Two bosons and an impurity in a one-dimensional trap

Two identical bosons A of mass 1 and an atom B of mass 2 move on a continuous line, each in a harmonic trap with ħ = ω = 1. Pairs repel by gδ(x − x′), with g(AA) = 10 and g(AB) = 0.5. E is the lowest level of even parity of the internal motion, without the centre of mass's ½.

Bounds are rounded outwards (lower ones down, upper ones up). Gaps come from the printed numbers.

In mass-scaled coordinates this is a plane oscillator, where a pair of reduced mass μ makes a δ line of strength γ = g√μ: 10√(1/2) = 7.0711 for AA and 0.5√(2/3) = 0.40825 for AB. Each ordering fills a wedge of angle φ, with cos²φ = (1/2) × (2/3)/1² = 1/3 (54.736°) for AAB and cos²φ = (2/3) × (2/3)/2² = 1/9 (70.529°) for ABA. Free levels are 1, 3, 3, 5, 5, 5, 7, 7, …, and hard cores on all three pairs give 1 + 180°/70.529° in ABA, so 1 ≤ E ≤ 3.553.

In the free state with (0, 0) quanta along and across AA, √π V = 7.0711 + 2 × 0.40825 ≈ 7.888, so first order estimates 1 + 7.888/√π = 5.450, beyond even the hard-core value.

Weinstein weakens each line by letting it act on only n Hermite modes. With G their free resolvent, each negative eigenvalue of 1/γ + G(ε) is a level lifted above ε. Take ε = 2.04 and the mode exp(−x²/2), which leaves 1.54 for the motion across. On one line G = Γ(−0.52)/2Γ(−0.02) = 0.0351. Between lines √π G = Σⱼ C(2j, j) 4⁻ʲ cos²ʲφ/(2j + 1 − ε):
AA and AB: −1/1.04 + (1/6)/0.96 + (1/24)/2.96 + (5/432)/4.96 + (35/10368)/6.96 + …, so the whole series gives G = −0.4349
AB and the other AB: −1/1.04 + (1/18)/0.96 + (1/216)/2.96 + (5/11664)/4.96 + 4.17×10⁻⁵/6.96 + …, so G = −0.5089.
On AA and the normalized sum of the AB modes (whose coupling to AA gains √2), 1/γ + G = [[0.1414 + 0.0351, −0.6150], [−0.6150, 2.4495 + 0.0351 − 0.5089]], with eigenvalues −0.014 and 2.17. Of one free level under 2.04, none can stay, so E ≥ 2.04. At 2.09, [[0.220, −0.572], [−0.572, 2.045]] lifts zero of one, too few.

Rayleigh–Ritz with polynomials in each wedge's polar coordinates gives upper bounds. Gaps are relative to the shift from 1, about 1.15.
n | trial functions | lower | upper | gap | time
1 | 6 | 2.04 | 2.16 | 10% | 40 ms
2 | 15 | 2.136 | 2.149 | 1.1% | 50 ms
4 | 45 | 2.1459 | 2.1484 | 0.22% | 60 ms
8 | 91 | 2.14770 | 2.14839 | 0.060% | 70 ms
16 | 191 | 2.14817 | 2.14839 | 0.019% | 0.13 s
32 | 305 | 2.148316 | 2.148387 | 0.0062% | 0.32 s
So 2.148316 ≤ E ≤ 2.148387. Eight modes give 1.391 without AA (whose trial ⟨V⟩ is 0.114) and 1.850 without AB (whose trial ⟨V⟩ is 0.262).

The same methods enclose the other low levels of this symmetry.
level | free | bounds (lower at n = 8) | all cores hard
second | 3 | [3.829760, 3.829830] | 1 + 180°/54.736° ≈ 4.289 in AAB
third | 3 | [4.0723, 4.0740] | 3 + 180°/70.529° ≈ 5.552 in ABA
fourth | 5 | [5.78683, 5.78706] | 3 + 180°/54.736° ≈ 6.289 in AAB
fifth | 5 | [6.00165, 6.00204] | 5 + 180°/70.529° ≈ 7.552 in ABA
sixth | 5 | [6.0220, 6.0245] | 1 + 360°/54.736° ≈ 7.577 in AAB

Scaling all couplings:
g(AA), g(AB) | lower at n = 16 | upper
1, 0.05 | 1.3488817 | 1.3488871
5, 0.25 | 1.89592 | 1.89603
20, 1 | 2.42926 | 2.42959
100, 5 | 3.16087 | 3.16106